Choosing moments to bound the energy of o-terphenyl in the Hubbard model

The molecule is C₁₈H₁₄, with the SMILES c1ccc(-c2ccccc2-c2ccccc2)cc1. Its 18 carbons, numbered in that order, have one π orbital each, and the 20 bonds are 1–2–…–16, 17–18, 1–18, 4–17, 5–10 and 11–16. The Hamiltonian is H = −t Σ hᵢⱼ + U Σ nᵢ↑nᵢ↓, where hᵢⱼ = Σσ (c†ᵢσ cⱼσ + h.c.) hops along a bond. Here t = 1 and U = 1, so energies are in units of t.

E₀ is the lowest energy of this finite lattice model with 18 π electrons. Which of nine families of constraints raise a lower bound on it most?

Bounds are rounded outwards (lower ones down, upper ones up), and in the table of candidates, shares between 1.5% and 2% are rounded down. Unless stated otherwise, gaps and percentages come from the printed numbers.

The Hückel levels are ±2.394, ±2.081, ±1.855, ±1.335, ±1.289, ±1 (twice), ±0.824 and ±0.610, so 18 free electrons close a shell below a gap of 1.220, at a total of −24.78. With the interaction, the best determinant found gives E₀ ≤ −20.27756, and a matrix-product state of bond dimension 200 gives E₀ ≤ −20.56781. Their difference, 0.29025, serves as the correlation energy.

A ground state makes the matrix ⟨A†B⟩ positive semidefinite for A, B in any list of operators, and has ⟨A†(Σnᵢ − 18)⟩ = 0, so the least ⟨H⟩ under these conditions is a lower bound. The first list has 1, cᵢσ, nᵢ, nᵢ↑nᵢ↓, cᵢ↑cᵢ↓, the spins Sᵢ and their adjoints. Averaging over spin rotations, particle–hole conjugation and the eight permutations of the atoms that preserve H leaves 244 unknown moments, and the bound is −24.77757, which up to rounding is no better than dropping the interaction. No state has the optimal moments found. They make atom 4 empty, single and double with probabilities p₀ = 0.000, p₁ = 1.000 and p₂ = 0.000, for which Cauchy–Schwarz limits √(⟨h₃₄⟩² + ⟨h₄₅⟩² + ⟨h₄,₁₇⟩²) to √(8p₁)(√p₀ + √p₂) = 0.00, yet they have √(1.231² + 0.759² + 1.231²) = 1.90.

At atom 4 the equations of motion are
  [c₄↑, H] = −c₃↑ − c₅↑ − c₁₇↑ + n₄↓c₄↑,
  [n₄↓c₄↑, H] = n₄↓c₄↑ − (n₄↓c₃↑ − S⁻₄c₃↓ + c†₃↓c₄↑c₄↓) − (n₄↓c₅↑ − S⁻₄c₅↓ + c†₅↓c₄↑c₄↓) − (n₄↓c₁₇↑ − S⁻₄c₁₇↓ + c†₁₇↓c₄↑c₄↓).
They suggest some of these nine candidates, each taken together with adjoints, spin-rotated images and i ↔ j:
- Hubbard operators: nᵢ↓cᵢ↑ on the 18 atoms
- bond hops: c†ᵢσ cⱼσ′ on the 20 bonds
- spin-dressed electrons: Sᶻᵢcⱼ↑ + S⁻ᵢcⱼ↓ on the 20 bonds
- pair-dressed holes: c†ⱼ↓cᵢ↑cᵢ↓ on the 20 bonds
- spin-3/2 operators: S⁺ᵢcⱼ↓ on the 20 bonds
- exchange operators: Sᵢ·Sⱼ on the 20 bonds
- distant spin dressings: Sᶻᵢcₖ↑ + S⁻ᵢcₖ↓ on the 26 pairs i, k two bonds apart
- three-site operators: the spin-½ parts of c†cc, one factor per atom, on the 26 connected triples
- three-site density matrices: ρ ⪰ 0 on the 26 connected triples

Each round tries every candidate left. The table gives the share of the remaining gap that it closes, and the best is kept. A row ends when its family is kept, and too large means over 3500 moments. We stop after four rounds. Figures for sets whose bounds aren't printed use unrounded values.

candidate | round 1 | round 2 | round 3 | round 4
Hubbard operators | 96%
bond hops | 80% | 0% | 1% | 15%
spin-dressed electrons | 0% | 53%
pair-dressed holes | 43% | 11% | 1.5% | too large
spin-3/2 operators | 0% | 0% | 1.7% | <0.1%
exchange operators | 0% | 0% | 0% | 0%
distant spin dressings | 0% | 22% | 36% | too large
three-site operators | 0% | 15% | 44%
three-site density matrices | 65% | 10% | 3% | 22%

round | added | moments | largest block | seconds for the kept set | E₀ ≥ | gap/correlation energy
1 | Hubbard operators | 317 | 14 | 0.2 | −20.75723 | 65%
2 | spin-dressed electrons | 595 | 28 | 0.5 | −20.65724 | 31%
3 | three-site operators | 3174 | 82 | 31 | −20.61824 | 17%
4 | three-site density matrices | 3370 | 82 | 53 | −20.60705 | 14%

The spin-dressed electrons work together with the Hubbard operators: they raise the bound by under 0.001 in round 1, but by 0.09999 in round 2. Once the Hubbard operators are in, the gain from bond hops falls from 3.380 to under 0.001. Leaving one family out of the final set multiplies its gap by 8.9 (Hubbard operators), 3.8 (spin-dressed electrons), 2.2 (three-site operators) and 1.29 (three-site density matrices).

Here are some uncertified moments of the optima found, beside the symmetry-averaged trial state's. Spin correlations are left out where the energy needn't fix them yet.

moment | round 1 | round 2 | round 4 | trial state
⟨n₁↑n₁↓⟩ | 0.196 | 0.207 | 0.212 | 0.216
⟨n₂↑n₂↓⟩ | 0.200 | 0.209 | 0.213 | 0.216
⟨n₃↑n₃↓⟩ | 0.194 | 0.206 | 0.211 | 0.216
⟨n₄↑n₄↓⟩ | 0.204 | 0.215 | 0.219 | 0.223
⟨n₅↑n₅↓⟩ | 0.200 | 0.212 | 0.216 | 0.223
⟨n₆↑n₆↓⟩ | 0.195 | 0.206 | 0.211 | 0.216
⟨n₇↑n₇↓⟩ | 0.197 | 0.207 | 0.212 | 0.216
⟨h₁₂⟩ | 1.292 | 1.298 | 1.299 | 1.302
⟨h₂₃⟩ | 1.332 | 1.336 | 1.337 | 1.337
⟨h₃₄⟩ | 1.200 | 1.209 | 1.212 | 1.219
⟨h₄₅⟩ | 0.776 | 0.768 | 0.765 | 0.750
⟨h₅₆⟩ | 1.219 | 1.227 | 1.229 | 1.235
⟨h₅,₁₀⟩ | 1.110 | 1.122 | 1.127 | 1.138
⟨h₆₇⟩ | 1.322 | 1.327 | 1.328 | 1.329
⟨S₁·S₂⟩ | – | −0.205 | −0.198 | −0.196
⟨S₂·S₃⟩ | – | −0.216 | −0.210 | −0.207
⟨S₃·S₄⟩ | – | −0.178 | −0.170 | −0.170
⟨S₄·S₅⟩ | – | −0.081 | −0.067 | −0.061
⟨S₅·S₆⟩ | – | −0.184 | −0.176 | −0.174
⟨S₅·S₁₀⟩ | – | −0.155 | −0.146 | −0.146

With the multipliers checked in interval arithmetic, the families kept give −20.60705 ≤ E₀ ≤ −20.56781. For other values of U, here is the bracket with the first list and Hubbard operators, and the share of it that one more family closes. Families that would need 1800 moments or more in the original model are left out.

U | 2 | 4 | 8 | 16
E₀ ≤ | −16.950 | −11.575 | −6.480 | −3.356
E₀ ≥ | −17.610 | −13.213 | −8.489 | −4.752
bond hops | 0% | 0% | 0% | 0%
spin-dressed electrons | 55% | 51% | 50% | 54%
pair-dressed holes | 9% | 7% | 5% | 2%
spin-3/2 operators | 0% | 0% | 0% | 0%
exchange operators | 0% | 0% | 0% | 0%
distant spin dressings | 21% | 19% | 16% | 10%
three-site density matrices | 13% | 18% | 29% | 42%